Ising model on the triangular lattice, with J₁, J₂, Y and h

The infinite triangular lattice consists of the integer points (x, y), with metric R² = x² + xy + y². Each site has a spin σ = ±1, and H = Σ J σᵢσⱼ + Σ Y σᵢσⱼσₖσₗ − Σ h σᵢ, counting each pair once, with couplings labelled by symmetry class. Y acts on every image of the rhombus (0,0), (1,0), (0,1), (1,1) (3 per site).

class | R² | example | pairs per site
1 | 1 | (0,0) to (1,0) | 3
2 | 3 | (0,0) to (1,1) | 3

Bound the ground-state energy per site, E₀, for (J₁, J₂, Y, h) = (−4, 2, 1, 1), (3, 2, 1, 5), (3, 2, −1, 19), (3, −3, −1, 9) and (20, 9, 4, 3).

With spatial averages M = ⟨σ⟩, C = ⟨σᵢσⱼ⟩ and U = ⟨σᵢσⱼσₖσₗ⟩, the energy per site is E = 3J₁C₁ + 3J₂C₂ + 3YU − hM. An inequality that holds in every state of a small cluster can be averaged over all the cluster's symmetry images. That makes it a linear constraint on these moments in any configuration, periodic or not. Below, a, b, c, … are the values on a cluster's sites, in order, and brackets give the classes of their pairs. Each step adds a constraint that the last optimum violates, and minimizes E again. The steps were picked from a wider search, with the final certificate known.

For (−4, 2, 1, 1), E = −M − 12C₁ + 6C₂ + 3U. Term by term, E ≥ −22 at the moments (M, C₁, C₂, U) = (1, 1, −1, −1).
On the pair a (0,0), b (1,1) [in class 2], L₁ = ⟨(1−a)(1−b)⟩ = 1 − 2M + C₂ ≥ 0. It was −2 at the last optimum; now linear programming gives E ≥ −21 at (0, 1, −1, −1).
On the triangle a (0,0), b (1,0), c (1,1) [ab, bc in class 1; ac in 2], ⟨(a−b+c)²⟩ = 3 − 4C₁ + 2C₂ ≥ 1, as the sum is odd, so L₂ = 1 − 2C₁ + C₂ ≥ 0. It was −2; now E ≥ −10 at (1, 1, 1, −1).
On the rhombus a (0,0), b (1,0), c (0,1), d (1,1) [ab, ac, bc, bd, cd in 1; ad in 2; abcd in U], ⟨(1−a)(1+b)(1+c)(1−d) + (1+a)(1−b)(1−c)(1+d)⟩ = 2 − 6C₁ + 2C₂ + 2U, so L₃ = 1 − 3C₁ + C₂ + U ≥ 0. It was −2; now E ≥ −6 at (0, 0, −1, 0).
On (2,0), (0,1), (1,2) [all pairs in class 2], (a+b+c)² ≥ 1 gives L₄ = 1 + 3C₂ ≥ 0. It was −2; now E ≥ −16/3 at (1/3, 1/3, −1/3, 1/3).
On the centred triangle a (1,−1), b (−1,0), c (0,0), d (0,1) [ac, bc, cd in 1; ab, ad, bd in 2], ⟨(a+b−c+d−1)²⟩ = 5 − 4M − 6C₁ + 6C₂ ≥ 1, so L₅ = 2 − 2M − 3C₁ + 3C₂ ≥ 0. It was −2/3; now E ≥ −5 at (0, 1/3, −1/3, 1/3).
The certificate is E + 5 = (3/4)L₂ + 3L₃ + (1/4)L₄ + (1/2)L₅, in which no term is negative. From above, a search of periodic cells suggests σ = −1 only where y ≡ 0, 1 mod 4 (4-site cell). Per cell 4 of 12 and 8 of 12 pairs are antiparallel, which matches the optimum, so E₀ = −5.
Relative to the ordering energy (a uniformly random configuration’s energy minus this one’s), 5, the gap went 340%, 320%, 100%, 20%, 6.7%, 0, and dropping one constraint reopens it to 6.7% (L₂), 100% (L₃), 10% (L₄) or 6.7% (L₅). For general couplings the multipliers are (−6J₁ − 18Y − 3h)/4 on L₂, 3Y on L₃, (2J₁ + 4J₂ + 2Y − h)/4 on L₄ and h/2 on L₅. Varying h alone, the proof holds for 0 ≤ h ≤ 2. Above 2 the structure is beaten by σ = +1 everywhere, with moments (1, 1, 1, 1).

For (3, 2, 1, 5), E = −5M + 9C₁ + 6C₂ + 3U. With L₁ to L₅, E ≥ −47/3 at (1/3, −1, −1/3, −1).
On (0,0), (1,0), (0,1) [all pairs in class 1], (a+b+c)² ≥ 1 gives L₆ = 1 + 3C₁ ≥ 0. It was −2; now E ≥ −29/3 at (1/3, −1/3, −1/3, −1).
On the sites of L₅, ⟨(a+b+c+d−1)²⟩ = 5 − 8M + 6C₁ + 6C₂ ≥ 1, so L₇ = 2 − 4M + 3C₁ + 3C₂ ≥ 0. It was −4/3; now E ≥ −8 at (0, −1/3, −1/3, −1).
On the sites of L₃, ⟨(1−a)(1−b)(1−c)(1−d) + (1+a)(1+b)(1+c)(1+d)⟩ = 2 + 10C₁ + 2C₂ + 2U, so L₈ = 1 + 5C₁ + C₂ + U ≥ 0. It was −2; now E ≥ −11/2 at (1/2, 0, 0, −1).
The certificate is E + 11/2 = (3/2)L₁ + (15/16)L₃ + (1/2)L₇ + (33/16)L₈. Take σ = −1 only at (0,0), with periods (2,0), (0,2) (4-site 2×2 cell). Per cell 6 of 12 and 6 of 12 pairs are antiparallel, which matches the optimum, so E₀ = −11/2.
Relative to the ordering energy, 11/2, the gap went 185%, 76%, 45%, 0, and dropping one constraint reopens it to 7.3% (L₃), 3.0% (L₇) or 45% (L₈). Dropping just L₁ costs nothing. The simpler choice of σ = −1 only where y ≡ 0 mod 2 (2-site cell) has moments (0, −1/3, −1/3, 1), so the certificate's nonzero terms are L₁ = 2/3 and L₃ = 8/3, and it lies (3/2)·(2/3) + (15/16)·(8/3) = 7/2 above the lower bound.

For (3, 2, −1, 19), E = −19M + 9C₁ + 6C₂ − 3U. With L₁ to L₈, E ≥ −19 at (1, −1/3, 1, 1).
On (0,0), (1,0) [in class 1], L₉ = ⟨(1−a)(1−b)⟩ = 1 − 2M + C₁ ≥ 0. It was −4/3; now E ≥ −25/2 at (1/2, 0, 0, 1).
On the rhombus a (0,0), b (1,0), c (0,1), d (1,1), add these lines, whose means follow the arrows:
  −2(a + b + c + d) → −8M
  ab + ac + bc + bd + cd → 5C₁
  ad → C₂
  −abcd → −U
Over 2⁴ states the least sum is −3, so L₁₀ = 3 − 8M + 5C₁ + C₂ − U ≥ 0. It was −2; now E ≥ −159/17 at (5/17, 7/51, −1/3, 1).
On the sites of L₁₀, add:
  −bc → −C₁
  ad → C₂
  −abcd → −U
Over 2⁴ states the least sum is −1, so L₁₁ = 1 − C₁ + C₂ − U ≥ 0. It was −8/17; now E ≥ −9 at (1/3, 1/9, −1/3, 5/9).
The certificate is E + 9 = (1/2)L₅ + (1/2)L₇ + 2L₁₀ + L₁₁. Take σ = −1 only where y ≡ 0 mod 3 (3-site cell). Per cell 4 of 9 and 6 of 9 pairs are antiparallel, which matches the optimum, so E₀ = −9.
Relative to the ordering energy, 9, the gap went 111%, 39%, 3.9%, 0, and dropping one constraint reopens it to 39% (L₁₀) or 3.9% (L₁₁). Dropping just L₅ or L₇ costs nothing. For general couplings the multipliers are (4Y + h − 4J₁)/6 on L₅, (4J₁ + 6J₂ + 2Y − h)/6 on L₇, (h − J₁ − 3J₂ − 2Y)/6 on L₁₀ and (J₁ + 3J₂ − 16Y − h)/6 on L₁₁. Varying Y alone, the proof holds for −7/4 ≤ Y ≤ −5/8. Below −7/4 the structure is beaten by σ = −1 only where y ≡ 0 mod 2 (2-site cell), with moments (0, −1/3, −1/3, 1).

For (3, −3, −1, 9), E = −9M + 9C₁ − 9C₂ − 3U. With L₁ to L₁₁, E ≥ −33/2 at (1/6, −1/3, 1, 1).
On the sites of L₁₀, add:
  bc → C₁
  −ad → −C₂
  −abcd → −U
Over 2⁴ states the least sum is −1, so L₁₂ = 1 + C₁ − C₂ − U ≥ 0. It was −4/3; now E ≥ −14 at (1/3, −1/3, 1, −1/3).
The certificate is E + 14 = (1/2)L₆ + (9/2)L₉ + 3L₁₂ + 6(1 − C₂). Take σ = −1 only where x − y ≡ 0 mod 3 (3-site √3×√3 cell). Per cell 6 of 9 and 0 of 9 pairs are antiparallel, which matches the optimum, so E₀ = −14.
Relative to the ordering energy, 14, the gap went 18%, 0, and dropping one constraint reopens it to 18% (L₁₂). Dropping just L₆ or L₉ costs nothing. As M = 1/3 + (1/6)L₆ − (1/2)L₉, any configuration within ε of E₀ has 1/3 − (1/9)ε ≤ M ≤ 1/3 + (1/3)ε.

For (20, 9, 4, 3), E = −3M + 60C₁ + 27C₂ + 12U. With L₁ to L₁₂, E ≥ −71/4 at (1/4, 0, −1/3, −2/3).
On a (1,−1), b (−1,0), c (0,0), d (1,0), e (2,0), f (0,1), g (1,1), k (−1,2), l (1,2), add:
  −2(a + b + c + d + e + g + k + l) − 4f → −20M
  2(bc + cf + fg + fk + gl) + ac + ad + de + df + eg → 15C₁
  3(af + ef) + 2(ab + ae + bf + ck + el + fl + gk) + cg → 21C₂
  acdf + cdfg + defg → 3U
Over 2⁹ states the least sum is −13, so L₁₃ = 13 − 20M + 15C₁ + 21C₂ + 3U ≥ 0. It was −1; now E ≥ −88/5 at (1/5, −1/15, −1/3, −1/3).
The certificate is E + 88/5 = (41/10)L₄ + (231/20)L₈ + (3/20)L₁₃. Take σ = −1 only where 5x − y ≡ 0, 1, 3, 4, 6, 13 mod 15 (15-site cell). Per cell 24 of 45 and 30 of 45 pairs are antiparallel, which matches the optimum, so E₀ = −88/5.
Relative to the ordering energy, 88/5, the gap went 0.85%, 0, and dropping one constraint reopens it to 45% (L₄), 131% (L₈) or 0.85% (L₁₃). The simpler choice of σ = −1 only where y ≡ 0 mod 2 (2-site cell) has moments (0, −1/3, −1/3, 1), so the certificate's nonzero term is L₁₃ = 4, and it lies (3/20)·4 = 3/5 above the lower bound.

The searches whose results were kept took 1 s.